Proving the ground-state spin of a seven-site cluster with 10 bonds as a hopping varies

The seven sites have one orbital each, and the 10 bonds are 1–2–…–7, 1–4, 2–4, 2–5 and 5–7. The Hamiltonian is H = −t Σ hᵢⱼ + U Σ nᵢ↑nᵢ↓, where hᵢⱼ = Σσ (c†ᵢσ cⱼσ + h.c.) hops along a bond. Here t = −1 and U = 4, so energies are in units of |t|.

Let H(λ) be this Hamiltonian with the hopping on 5–6 and 5–7 multiplied by λ. E(S) is the finite model's lowest energy with five electrons and total spin S. Which spin is lowest at each point of 1.2 ≤ λ ≤ 2.4?

Lower bounds are rounded down (after a tiny safety margin that can shift even round values), intervals where the spin is proved are rounded inwards, and those that contain a crossing outwards. Percentages come from the printed intervals.

Values on a grid prove nothing in between, but each E is a minimum of functions linear in λ, and so is concave. It therefore lies above the chord through any two lower bounds, between their points, and below the straight line ⟨H(λ)⟩ of any one trial state, whose slope is that state's hopping energy on the scaled bonds per unit λ. The lower bounds below come from verified Cholesky factorizations (the numbers of multiplets are 490 for S = 1/2 and 224 for S = 3/2; 0.8 s in all), and the lines from the lowest state at each point, rounded upwards.

λ | E(1/2) ≥ | line above E(1/2) | E(3/2) ≥ | line above E(3/2) | other spins ≥
1.2 | −5.8982 | −4.1954 − 1.4189λ | −5.8606 | −4.1515 − 1.4241λ | −5.1001
1.6 | −6.4889 | −4.0246 − 1.5401λ | −6.4657 | −3.8833 − 1.6139λ | −5.6129
1.8 | −6.8049 | −3.8832 − 1.623λ | −6.8010 | −3.6612 − 1.7442λ | −5.8754
1.85 | −6.8866 | −3.8373 − 1.6482λ | −6.8892 | −3.5944 − 1.7809λ | −5.9415
2 | −7.1404 | −3.6616 − 1.7393λ | −7.1650 | −3.3688 − 1.898λ | −6.1408
2.15 | −7.4412 | −2.0951 − 2.4865λ | −7.4588 | −3.117 − 2.0193λ | −6.3412
2.19 | −7.5410 | −2.0646 − 2.5005λ | −7.5402 | −3.0478 − 2.0512λ | −6.3949
2.4 | −8.0727 | −1.9282 − 2.5601λ | −7.9877 | −2.6924 − 2.2063λ | −6.6777

The lines above E(1/2) from λ = 1.2 and 1.6 meet at λ ≈ 1.40924, at a height of −6.1950. The nearest rival chord, under E(3/2), is at −6.1771 there and clears both ends too, so S = 1/2 on that whole interval. Between λ = 2.4 and 2.19, the chord under E(3/2) minus the line −1.9282 − 2.5601λ above E(1/2) goes from 0.08474 to −0.005381, which gives S = 1/2 from 2.4 down to 2.203. Between λ = 1.85 and 1.8, the chord under E(1/2) minus the line −3.5944 − 1.7809λ above E(3/2) goes from 0.002465 to −0.00488, which gives S = 3/2 from 1.85 down to 1.8333. The points were chosen one at a time, each near the middle of a long stretch that was still open. Using every interval's chords and the lines from its two ends, they decide this much:

point added | proved | share of the range left open
1.2 and 2.4 | S = 1/2 on (1.2, 1.3) and (2.3, 2.4) | 83%
2 | S = 1/2 on (1.2, 1.37) and (2.24, 2.4); S = 3/2 on (1.93, 2.05) | 63%
1.6 | S = 1/2 on (1.2, 1.71) and (2.24, 2.4); S = 3/2 on (1.91, 2.05) | 33%
1.8 | S = 1/2 on (1.2, 1.81) and (2.24, 2.4); S = 3/2 on (1.87, 2.05) | 21%
2.15 | S = 1/2 on (1.2, 1.818) and (2.198, 2.4); S = 3/2 on (1.863, 2.184) | 4.9%
1.85 | S = 1/2 on (1.2, 1.826) and (2.198, 2.4); S = 3/2 on (1.834, 2.184) | 1.8%
2.19 | S = 1/2 on (1.2, 1.8264) and (2.189, 2.4); S = 3/2 on (1.8333, 2.1875) | 0.70%

The doublet and the quartet cross somewhere in 1.8264 ≤ λ ≤ 1.8333. At λ = 1.85 their lines' slopes are −1.6482 and −1.7809, so raising λ favours the quartet. The quartet and the doublet cross somewhere in 2.1875 ≤ λ ≤ 2.1890. At λ = 2.19 their lines' slopes are −2.0512 and −2.5005, so raising λ favours the doublet.